A trapped particle with a non-parabolic dispersion

(a) A particle on the line has the energy K + 4x², with ħ = 1 and K = 8p⁴ + 2p³ − 4p, where p is its momentum. Enclose its lowest level, written 4E₀.
(b) As in (a), with K = 8p⁴ + 4p³ − 4p.
(c) As in (a), with K = 8p⁴ + 36p³ − 4p.

Bounds are rounded outwards (lower ones down, upper ones up). Gaps and percentages come from the rounded numbers as printed.

(a) In momentum space the trap acts as the kinetic energy and K as the potential. Renaming p as x and dividing by 4 gives H = −d²/dx² + V. Here V = 2x⁴ + x³/2 − x.

For real W(x), integrating ‖ψ′ + Wψ‖² by parts gives H = A†A + U, with A = d/dx + W and U = V + W′ − W². As A†A ≥ 0, E₀ ≥ inf U, and a number lies under U if the difference can be written with no negative term.

With W = ax, U = 2x⁴ + x³/2 − a²x² − x + a, and inf U is largest near a = 1.18. For W = x,
  W′ = 1 and W² = x²
  U = 2x⁴ + x³/2 − x² − x + 1
  U − 2/5 = 2x⁴ + x³/2 − x² − x + 3/5 = 2(x² + x/8 − 5/12)² + (61/96)(x − 38/61)² + 17/2745 ≥ 0
so E₀ ≥ 2/5 = 0.4.

With W = bx + a, U = 2x⁴ + x³/2 − b²x² − (2ab + 1)x + b − a², and inf U is largest near a = −0.291 and b = 1.33. For W = 6x/5 − 3/10,
  W′ = 6/5 and W² = 36x²/25 − 18x/25 + 9/100
  U = 2x⁴ + x³/2 − 36x²/25 − 7x/25 + 111/100
  U − 3/4 = 2x⁴ + x³/2 − 36x²/25 − 7x/25 + 9/25 = 2(x² + x/8 − 2/5)² + (1/25)(x − 1)² + 71x²/800 ≥ 0
so E₀ ≥ 3/4 = 0.75.

Upper bound. The mean energy of any trial state is at least E₀. Take ψ = φ = e^(−(x − 1/8)²), so that ψ′/φ = 1/4 − 2x. Averaging over the normalized φ², x is Gaussian with mean 1/8 and variance 1/4, so ⟨x⟩ = 1/8, ⟨x²⟩ = 17/64, ⟨x³⟩ = 49/512 and ⟨x⁴⟩ = 865/4096. Then
  kinetic = ⟨4x² − x + 1/16⟩ = 17/16 − 1/8 + 1/16 = 1
  potential = ⟨2x⁴ + x³/2 − x⟩ = 865/2048 + 49/1024 − 1/8 = 707/2048
and E₀ ≤ 1 + 707/2048 = 2755/2048 < 1.346.

So 0.750 ≤ E₀ ≤ 1.346, a gap of 37% of the zero-point energy (1.62). Numerically (uncertified) E₀ ≈ 1.3022. On the same scale the lower bounds 0.400 and 0.750 miss it by 56% and 34%, and the upper by 2.7%.

(b) Here V = 2x⁴ + x³ − x.

With W = ax, U = 2x⁴ + x³ − a²x² − x + a, and inf U is largest near a = 1.29. For W = x,
  W′ = 1 and W² = x²
  U = 2x⁴ + x³ − x² − x + 1
  U − 12/25 = 2x⁴ + x³ − x² − x + 13/25 = 2(x² + x/4 − 2/5)² + (9/20)(x − 2/3)² + x²/40 ≥ 0
so E₀ ≥ 12/25 = 0.48.

With W = bx² + ax, U = (2 − b²)x⁴ + (1 − 2ab)x³ − a²x² + (2b − 1)x + a, and inf U is largest near a = 1.13 and b = 0.544. For W = x²/2 + x,
  W′ = x + 1 and W² = x⁴/4 + x³ + x²
  U = 7x⁴/4 − x² + 1
  U − 6/7 = 7x⁴/4 − x² + 1/7 = (7/4)(x² − 2/7)² ≥ 0
so E₀ ≥ 6/7 > 0.85.

Upper bound. Take ψ = φ = e^(−x²), so that ψ′/φ = −2x. Averaging over the normalized φ², x is Gaussian with mean 0 and variance 1/4, so ⟨x⟩ = 0, ⟨x²⟩ = 1/4, ⟨x³⟩ = 0 and ⟨x⁴⟩ = 3/16. Then
  kinetic = ⟨4x²⟩ = 1
  potential = ⟨2x⁴ + x³ − x⟩ = 3/8
and E₀ ≤ 1 + 3/8 = 11/8 < 1.38.

So 0.85 ≤ E₀ ≤ 1.38, a gap of 33% of the zero-point energy (1.61). Numerically (uncertified) E₀ ≈ 1.324. On the same scale the lower bounds 0.48 and 0.85 miss it by 52% and 29%, and the upper by 3.5%.

(c) Here V = 2x⁴ + 9x³ − x.

With W = bx² + a, U = (2 − b²)x⁴ + 9x³ − 2abx² + (2b − 1)x − a², and inf U is largest near a = 8.81 and b = −0.797. For W = 44/5 − 4x²/5,
  W′ = −8x/5 and W² = 16x⁴/25 − 352x²/25 + 1936/25
  U = 34x⁴/25 + 9x³ + 352x²/25 − 13x/5 − 1936/25
  U + 78 = 34x⁴/25 + 9x³ + 352x²/25 − 13x/5 + 14/25 = (34/25)(x² + 225x/68 − 3/10)² + (107/17000)(x + 850/107)² + 2702/66875 ≥ 0
so E₀ ≥ −78.

Upper bound. Take ψ = φ = e^(−27(x + 10/3)²/8), so that ψ′/φ = −27x/4 − 45/2. Averaging over the normalized φ², x is Gaussian with mean −10/3 and variance 2/27, so ⟨x⟩ = −10/3, ⟨x²⟩ = 302/27, ⟨x³⟩ = −340/9 and ⟨x⁴⟩ = 31204/243. Then
  kinetic = ⟨729x²/16 + 1215x/4 + 2025/4⟩ = 4077/8 − 2025/2 + 2025/4 = 27/8
  potential = ⟨2x⁴ + 9x³ − x⟩ = 62408/243 − 340 + 10/3 = −19402/243
and E₀ ≤ 27/8 − 19402/243 < −76.468.

So −78.000 ≤ E₀ ≤ −76.468, a gap of 23% of the zero-point energy (6.63). Numerically (uncertified) E₀ ≈ −76.4997. On the same scale the lower bound misses it by 23%, and the upper by 0.48%.